Free energy of a spin-1 Heisenberg cluster of seven sites

Quantum spins a, b, c, d, e, f, g of size 1 have H = ΣJ S·S′ = a·b + a·c + b·e + b·g + c·d + c·f − (b·c + d·e + d·f + e·g). With ħ and Boltzmann's constant 1, bound F = −T ln Z at T = 3.

Bounds are rounded outwards (lower ones down, upper ones up), and the gaps between them come from the printed numbers.

There are 3⁷ = 2187 states. With X = S(S + 1) = 2, the means mₙ of Hⁿ over them are m₁ = 0, m₂ = ΣJ²XX′/3 = (6×2² + 4×2²)/3 = 40/3 and, with three triangles, abc, beg and cdf, m₃ = (2/3)ΣΠ(JX) − ΣJ³XX′/6 = (2/3)(−3×8) − 8/6 = −52/3. Exact integer traces give the next ones as 4400/9, −52420/27, 797552/27, −16472428/81.

Adding angular momenta, b·(a + e + g) ≥ −4, c·(a + d + f) ≥ −4, −b·c ≥ −1, −e·(d + g) ≥ −2 and −d·f ≥ −1, so H ≥ −12. Likewise b·(a + e + g) ≤ 3, c·(a + d + f) ≤ 3, −b·c ≤ 2, −e·(d + g) ≤ 3 and −d·f ≤ 2, so H ≤ 13.

Z/2187 is the mean over the spectrum of φ(x) = exp(−(1/3)x), whose derivatives alternate in sign. A Gauss, Radau or Lobatto rule replaces the spectrum by a few weighted nodes with the same first K moments. It fixes none, one or both of those two ends as nodes, and the others are the roots of an orthogonal polynomial. By Hermite's remainder it overestimates Z if it has a node at −12, and otherwise underestimates it.
K = 2: Radau gives (5/59) φ(−12) + (54/59) φ(10/9) ≈ 4.627 + 0.632, so F ≥ −28.051.
   Radau gives (507/547) φ(−40/39) + (40/547) φ(13) ≈ 1.30466 + 0.00096, so F ≤ −23.870.
K = 3: Lobatto gives 0.052813 φ(−12) + 0.91354 φ(23/107) + 0.03365 φ(13) ≈ 2.8835 + 0.8504 + 0.0004, so F ≥ −27.024.
   Gauss, from the roots of 30x² + 39x − 400, gives 0.41237 φ(−4.3589) + 0.58763 φ(3.0589) ≈ 1.763 + 0.212, so F ≤ −25.112.
K = 4: Radau, from the roots of 2589x² − 2478x − 28027, gives 0.01734 φ(−12) + 0.5308 φ(−2.846) + 0.4519 φ(3.803) ≈ 0.947 + 1.371 + 0.127, so F ≥ −25.753.
   Radau, from the roots of 15531x² + 45513x − 181108, gives 0.3152 φ(−5.181) + 0.6762 φ(2.251) + 0.008557 φ(13) ≈ 1.773 + 0.319 + 0.0001, so F ≤ −25.285.
K = 5: Lobatto, from the roots of 51450x² + 20089x − 571871, gives 0.01278 φ(−12) + 0.4470 φ(−3.535) + 0.53662 φ(3.1444) + 0.003557 φ(13) ≈ 0.6978 + 1.4523 + 0.1881 + 5×10⁻⁵, so F ≥ −25.620.
   Gauss, from the roots of x³ + 3.72452x² − 31.8248x − 32.3270, gives 0.11477 φ(−7.4245) + 0.58347 φ(−0.9387) + 0.30176 φ(4.639) ≈ 1.363 + 0.798 + 0.064, so F ≤ −25.470.
K = 6: Radau, from the roots of x³ + 0.263482x² − 28.5121x + 5.14023, gives 0.006464 φ(−12) + 0.210738 φ(−5.55891) + 0.55832 φ(0.18079) + 0.2245 φ(5.115) ≈ 0.3529 + 1.3442 + 0.5257 + 0.0408, so F ≥ −25.522.
   Radau, from the roots of x³ + 5.56076x² − 26.4438x − 53.7394, gives 0.08383 φ(−8.022) + 0.53921 φ(−1.6353) + 0.3758 φ(4.097) + 0.001121 φ(13) ≈ 1.2154 + 0.9300 + 0.0959 + 1×10⁻⁵, so F ≤ −25.492.

Twenty traces took 4 s. Gaps are relative to −T ln 2187 − F, which is 2.44 at the last row's midpoint, and K = 11 is skipped.
K | F ≥ | F ≤ | gap
6 | −25.522 | −25.492 | 1.2%
7 | −25.5145 | −25.5077 | 0.28%
8 | −25.5103 | −25.5090 | 0.053%
9 | −25.51000 | −25.50980 | 0.0082%
10 | −25.509872 | −25.509843 | 0.0012%
12 | −25.50986225 | −25.50986176 | 2.0×10⁻⁵%
For the lower bound at K = 6, the bond-by-bond floor −16 gives −25.545, and the floor −11.63 from a certified diagonalization gives −25.520.

The susceptibility has χT = tr M²e^(−H/T)/Z, with M = ΣSᶻ. The same rules bound that trace, on the spectrum weighted by M², and it is divided by the opposite bound on Z. The mean of M² over all states is ΣX/3 = 14/3, that of M²H is (2/9)ΣJXX′ = 16/9, and higher powers of H give 488/9, −712/27, 144920/81, −1416808/243. With K = 12:
T | F ≥ | F ≤ | χT ≥ | χT ≤
12 | −92.858 | −92.857 | 4.492 | 4.493
6 | −47.323 | −47.322 | 4.280 | 4.281
3 | −25.510 | −25.509 | 3.848 | 3.849
3/2 | −16.293 | −16.291 | 3.477 | 3.480
3/4 | −13.32 | −13.27 | 3.49 | 3.94